Magnetization steps of spins 1/2 on a rhombicuboctahedron

All 24 sites have spin s = 1/2. H = Σ J Sᵢ·Sⱼ over 48 bonds:
J = 1 on the path 1–2–…–24, 1–3, 1–5, 1–17, 2–10, 2–16, 3–9, 4–6, 4–8, 5–23, 6–22, 7–12, 7–21, 8–12, 9–11, 10–15, 11–14, 13–20, 13–21, 14–19, 15–19, 16–18, 17–23, 18–24, 20–24, 22–24
Bound the lowest energy E(S) of each total spin. With M the total Sᶻ, which M are provably the ground state's in H − hM?

Bounds on E(S) are rounded outwards (lower ones down, upper ones up). Gaps come from the printed bounds.

The polarized state has E(12) = 48×0.25 = 12. A magnon Σ uᵢS⁻ᵢ lowers this by ε if εuᵢ = Σⱼ J sⱼ(uᵢ − uⱼ). Here Σⱼ J sⱼ is 2 on every site, which leads to ε(ε − 1/2)³(ε − 3/2)²(ε − 2)⁴(ε − 5/2)⁶(ε − 7/2)²(ε² − (9/2)ε + 4)³ = 0. The largest ε is 3.5 (2-fold). Magnons are bosons whose hard cores and SᶻSᶻ repulsion (J > 0) only raise the energy, so E(12 − k) ≥ 12 − 3.5k, and ε is the saturation field. A mode with this ε has u = 1 on {1,6,10,12,14,16,21,23} and −1 on {2,5,7,11,13,15,17,22}, and 0 elsewhere.

For S = 6, split H − 2.5M into solvable pieces and their symmetry images, whose minima add up to a lower bound. S(A) sums the spins on the sites A, and a ⊗ b → c gives the sizes of two spins and of their sum. M′ is a piece's own M:
  0.5 S(1,2,3)² − 1.5M′ is least at spin 1/2: 0.5×0.75 − 1.5×(1/2) = −0.375 [8 images]
  S(1,23)·S(5,17) − M′ is least at 1 ⊗ 1 → 0: −2 − 1×0 = −2 [6 images]
The pieces' fields total 1.5 + 1 = 2.5 on every site. Subtract the squares' s(s+1) terms, 9. The sum is −8×0.375 − 6×2 − 9 = −24, so at M = S, E(S) ≥ −24 + 2.5S.

A moment bound minimizes ⟨H⟩ requiring only ⟨O†O⟩ ≥ 0 for spin polynomials O of a given degree, and that S² acts as S(S+1) in the moments used. From degree 2 it also uses two facts about a sector's lowest state: ⟨[H, Sᵢ·Sⱼ×Sₖ]⟩ = 0, and ⟨[O, [H, O]]⟩ ≥ 0 for O = Σ c Sᵢ·Sⱼ. At S = 6 the sizes are 11 (<0.1 s) and 755 (4 s) moments. Certified bounds on E(S), with the pieces retuned for each S:
S | multiplets | magnons ≥ | pieces ≥ | degree 1 ≥ | degree 2 ≥ | trial ≤
11 | 23 | 8.500 | 8.500 | −7.751 | 8.407 | 8.500
10 | 252 | 5.000 | 5.000 | −10.959 | 4.767 | 5.123
9 | 1748 | 1.500 | 1.500 | −13.876 | 1.334 | 1.868
8 | 8602 | −2.000 | −2.000 | −16.501 | −1.846 | −1.055
7 | 31,878 | −5.500 | −5.500 | −18.834 | −4.695 | −3.782
6 | 92,092 | −9.000 | −9.000 | −20.876 | −7.179 | −6.270
5 | 211,508 | −12.500 | −11.500 | −22.626 | −9.318 | −8.263
4 | 389,367 | −16.000 | −14.000 | −24.084 | −11.111 | −10.001
3 | 572,033 | −19.500 | −15.000 | −25.251 | −12.545 | −11.472
2 | 653,752 | −23.000 | −16.000 | −26.126 | −13.599 | −12.623
1 | 534,888 | −26.500 | −17.000 | −26.709 | −14.258 | −13.573
0 | 208,012 | −30.000 | −18.000 | −27.001 | −14.537 | −14.223

Relative to the spectrum's width, about 12 + 14.223 = 26.223, the worst gaps to the trial energies are 60% for magnons (at S = 0), 15% for pieces (at S = 4), 62% for degree 1 (at S = 11) and 4.2% for degree 2 (at S = 4).

M = S is lowest wherever its trial energy − hS is below the lower bound − hS′ of every other spin S′. That proves no step below saturation.